Ground state of 5 logarithmic charges on the interval (−2, 3) beside 3 fixed charges

5 classical unit charges move on the interval (−2, 3), with the pair energy −ln|x − x′|. Each also has the energy U(x) = −ln|x + 2| − ln|x| − ln|x − 3|, from a charge 1 fixed at −2, a charge 1 fixed at 0 and a charge 1 fixed at 3. Find the lowest energy E₀, and how many charges lie on each side of 0.

Bounds, including the cost of any other n, are rounded outwards (lower ones down, upper ones up). Gaps come from the printed bounds.

With the order fixed, and the number n of charges left of 0, every term is convex, so the energy lies above its tangent plane and a stationary point is that sector's minimum. Following Stieltjes, let y = Π(x − x_i). The force on x_i from the other mobile charges is y″/(2y′), and must equal U′ = −1/(x + 2) − 1/x − 1/(x − 3). So (x³ − x² − 6x)y″ + (6x² − 4x − 12)y′ vanishes at all 5 zeros of y, and is a multiple of y. The leading power fixes the factor as 50x + λ, with λ still free.

Moving 50xy to the left leaves a tridiagonal eigenvalue problem for λ:
1 ↦ −50x
x ↦ −44x² − 4x − 12
x² ↦ −36x³ − 10x² − 36x
x³ ↦ −26x⁴ − 18x³ − 72x²
x⁴ ↦ −14x⁵ − 28x⁴ − 120x³
x⁵ ↦ −40x⁵ − 180x⁴
The leading minors of λ minus this matrix, by the three-term recursion, are
λ
λ² + 4λ − 600
λ³ + 14λ² − 2144λ − 6000
λ⁴ + 32λ³ − 4484λ² − 54960λ + 1447200
λ⁵ + 60λ⁴ − 6708λ³ − 224192λ² + 6597600λ + 59241600
λ⁶ + 100λ⁵ − 6828λ⁴ − 573152λ³ + 8929600λ² + 461644800λ − 1277280000

The last has 6 real roots. Each gives a y with a different n, as isolating its zeros in interval arithmetic shows, so every sector is covered. Σx and E use the unrounded zeros.
λ | Σx | zeros | n | E, at least
−111.885 | −5.135 | −1.841, −1.499, −1.042, −0.567, −0.186 | 5 | −1.1001
−65.871 | −1.848 | −1.801, −1.375, −0.822, −0.294, 2.445 | 4 | −8.8349
−28.097 | 0.85 | −1.748, −1.21, −0.525, 1.726, 2.607 | 3 | −12.9522
2.654 | 3.047 | −1.677, −0.972, 1.032, 1.983, 2.681 | 2 | −14.177512
33.195 | 5.228 | −1.545, 0.542, 1.357, 2.144, 2.73 | 1 | −12.8240
70.003 | 7.857 | 0.303, 0.898, 1.608, 2.277, 2.772 | 0 | −8.4608
Each sector attains its E, so −14.177512 ≤ E₀ ≤ −14.177511, with n = 2. Any other n costs at least 1.2 more. For n = 2, y ≈ x⁵ − 3.047x⁴ − 3.331x³ + 12.07x² + 1.980x − 8.952.

Cluster bounds, for comparison. Averaging over all subsets of m charges, E is 20/(m(m − 1)) times the mean energy of a subset in the weaker field tU, with t = (m − 1)/4. The same equation gives a subset's minimum. The last column is the gap per pair, relative to the unit coupling.
m | t | best positions | minimum | factor | lower bound | gap
2 | 1/4 | −1.481, 2.402 | −2.12684 | 10 | −21.269 | 71%
3 | 1/2 | −1.526, 1.155, 2.596 | −5.10003 | 10/3 | −17.001 | 28%
4 | 3/4 | −1.678, −0.828, 1.529, 2.606 | −9.02169 | 5/3 | −15.037 | 8.6%